Electrons at fillings 1/4, 2/5 and 5/7 of graphene's N = 1 Landau level, with Yukawa repulsion

Spin-polarized electrons on the infinite plane are confined to graphene's N = 1 Landau level, with ν particles per flux quantum. Lengths are in magnetic lengths ℓ, and energies in e²/ℓ. The pair potential is v(r) = exp(−0.3r)/r, with transform v̂(k) = 2π/√(k² + 0.09). The level's form factor is F = 1 − (1/4)x, with x = k². We bound ε, the least interaction energy per particle less the uniform mean field, in this projected model.

Bounds are rounded outwards: lower ones and their terms down, and upper ones (the trial states' energies) up. Gaps and percentages come from the printed numbers.

The guiding centres Rⱼ have a structure factor s = ⟨|Σⱼ exp(ik·Rⱼ)|²⟩/N ≥ 0, averaged over angles and without the mean density's peak. Write x = k² and [f] = ∫s f exp(−x/2) dx. A particle has on average aₘ = 2ν − 2(−1)ᵐ + [Lₘ] ≥ 0 partners of relative angular momentum m, with Laguerre's Lₘ(x). The statistics make aₘ = 0 for even m. Pairs of holes can't be negative in number either, so aₘ ≥ 8 − 4/ν for odd m. With U = (1 − (1/4)x)² v̂/(4π), ε = ε₀ + [U]/2, where ε₀ = −½∫U exp(−x/2) dx = −0.31383, rounded down. Since s ≥ 0, any W ≤ U has [W] ≤ [U]. A certificate is a W whose moment the constraints bound from below. Interval arithmetic proves each inequality for all x > 0.

Those are the pair constraints. For three-fermion operators O, ⟨O†O + OO†⟩ ≥ 0 gives matrix conditions on the same unknowns. T2 is for a pair with odd m and a hole with angular momentum j about it, up to some m + j. Its diagonal is aₘ/4 + [ψ] ≥ 1, where ψ = 2(i!/(i + l)!) xˡ Lᵢ⁽ˡ⁾(x)² exp(−x/2), i = min(m, j) and l = |m − j|. T1 is for three particles, up to some total angular momentum, and starts with 3a₁ + a₃ ≥ 16 − 16/(3ν).

ν = 1/4. Use T2 for m = 1 and j = 2, with ψ = x(2 − x)² exp(−x/2).
W = 0.239L₀ + 0.1122L₁ + 0.0391L₂ + 0.0038L₃ + 0.0196ψ = 0.3941 − 0.2018x + 0.0505x²/2 − 0.0038x³/6 + 0.0196ψ ≤ U

x | 0.5 | 1 | 2 | 4 | 7.2 | 11.3 | 15
U | 0.4984 | 0.2694 | 0.0865 | 0 | 0.1185 | 0.4934 | 0.9734
W | 0.3166 | 0.2288 | 0.0864 | −0.0072 | 0.1180 | 0.4915 | 0.9383

So [W] = 0.3438 − 0.7882ν + 0.1073a₁ + 0.0038a₃ + 0.0196(a₁/4 + [ψ] − 1), and ε ≥ −0.31383 + 0.07337 = −0.24046.

ν = 2/5.
W = 0.218L₀ + 0.0938L₁ + 0.0415L₂ + 0.0077L₃ = 0.361 − 0.1999x + 0.0646x²/2 − 0.0077x³/6 ≤ U

x | 0.5 | 1 | 2 | 2.8 | 4 | 7.2 | 10 | 15
U | 0.4984 | 0.2694 | 0.0865 | 0.0265 | 0 | 0.1185 | 0.3542 | 0.9734
W | 0.2690 | 0.1921 | 0.0801 | 0.0263 | −0.0039 | 0.1172 | 0.3087 | 0.2988

So [W] ≥ 0.04773 + 0.0707a₁ + 0.0077(3a₁ + a₃ − 8/3), and ε ≥ −0.31383 + 0.02386 = −0.28997.

ν = 5/7.
W = 0.2648L₀ + 0.1204L₁ + 0.0552L₂ + 0.013L₃ + 0.0029L₄ + 0.0004L₅ = 0.4567 − 0.2834x + 0.1156x²/2 − 0.0286x³/6 + 0.0049x⁴/24 − 0.0004x⁵/120 ≤ U

x | 0.5 | 1 | 2.2 | 4 | 7.8 | 10 | 15 | 20.1
U | 0.4984 | 0.2694 | 0.0669 | 0 | 0.1606 | 0.3542 | 0.9734 | 1.803
W | 0.3289 | 0.2265 | 0.0668 | −0.0083 | 0.1602 | 0.3444 | 0.9279 | 1.793

So [W] ≥ 0.04689 + 0.1204(a₁ − 12/5) + 0.013(a₃ − 12/5) + 0.0004(a₅ − 12/5), and ε ≥ −0.31383 + 0.02344 = −0.29039.

Upper bounds come from Hartree–Fock states. Uniform occupation gives νε₀, and each density wave adds its direct energy less its exchange. Laughlin's 1/p state has aₘ = 0 for m < p, so its energy is at most the largest that the constraints then allow. One crystal with nearly the same aₘ as another is left out.

State | ν = 1/4 | ν = 2/5 | ν = 5/7
uniform occupation | −0.0784 | −0.1255 | −0.2241
stripes | −0.1837 (period 4.5) | −0.2245 (period 4.1) | −0.2665 (period 4.4)
triangular Wigner crystal | −0.2153 | −0.2429 | −0.2784 (of holes)
triangular crystal of 2-particle bubbles | −0.1444 | −0.2169 | −0.2550 (of holes)
Laughlin fluid | −0.0359 (1/3 with quasiholes) | – | –
triangular crystal of 3-particle bubbles | – | −0.1841 | −0.2322 (of holes)
domains of Laughlin's 1/3 and 2/3 | – | −0.1238 | –

Optimized lower bounds follow, first from the pair constraints up to a given m, and last with one group of them left out.

Constraints | ν = 1/4 | ν = 2/5 | ν = 5/7 | Time
s ≥ 0 alone | −0.3139 | −0.3139 | −0.3139 | –
m ≤ 1 | −0.2888 | −0.3094 | −0.3063 | 0.04 s
m ≤ 3 | −0.2416 | −0.2958 | −0.2910 | 0.05 s
m ≤ 5 | −0.2378 | −0.2926 | −0.2904 | 0.05 s
m ≤ 7 | −0.2378 | −0.2926 | −0.2902 | 0.05 s
m ≤ 11 | −0.2375 | −0.2914 | −0.2900 | 0.08 s
m ≤ 15 | −0.2371 | −0.2914 | −0.2899 | 0.1 s
m ≤ 19 | −0.2371 | −0.2913 | −0.2899 | 0.1 s
pairs and T1 to 15 | −0.2371 | −0.2882 | −0.2899 | 0.2 s
pairs and T2 to 4 | −0.2371 | −0.2913 | −0.2899 | 0.1 s
pairs and T2 to 10 | −0.2358 | −0.2804 | −0.2877 | 0.4 s
pairs and T1 to 15 and T2 to 16 | −0.2328 | −0.2789 | −0.2868 | 1.0 s
m ≤ 19 without the statistics' zeros | −0.2375 | −0.2955 | −0.2902 | –
m ≤ 19 without aₘ ≥ 0 | −0.3073 | −0.3086 | −0.2899 | –
m ≤ 19 without hole pairs | – | – | −0.3114 | –

With gaps relative to the best trial state's gain over uniform occupation:
At ν = 1/4, −0.2328 ≤ ε ≤ −0.2153 (13%); T1 and T2 close 20% of the gap that pairs leave.
At ν = 2/5, −0.2789 ≤ ε ≤ −0.2429 (31%); T1 and T2 close 26% of the gap that pairs leave.
At ν = 5/7, −0.2868 ≤ ε ≤ −0.2784 (15%); T1 and T2 close 27% of the gap that pairs leave.

The first amplitudes at the relaxations' optima are uncertified, and 0 means under 0.0005.

m | 1 | 3 | 5 | 7
pseudopotential Vₘ | 0.287 | 0.116 | 0.0646 | 0.0425
ν = 1/4: aₘ with pair constraints | 0 | 0 | 0.60 | 5.27
with T1 and T2 | 0 | 0 | 2.31 | 1.03
in the best trial state | 0.06 | 0.54 | 1.42 | 1.78
ν = 2/5: aₘ with pair constraints | 0 | 2.04 | 4.32 | 0.12
with T1 and T2 | 0.06 | 2.94 | 1.81 | 0.79
in the best trial state | 0.58 | 2.01 | 2.11 | 1.28
ν = 5/7: aₘ with pair constraints | 2.40 | 2.40 | 3.49 | 3.83
with T1 and T2 | 2.40 | 2.62 | 3.42 | 2.88
in the best trial state | 2.45 | 2.76 | 3.12 | 3.10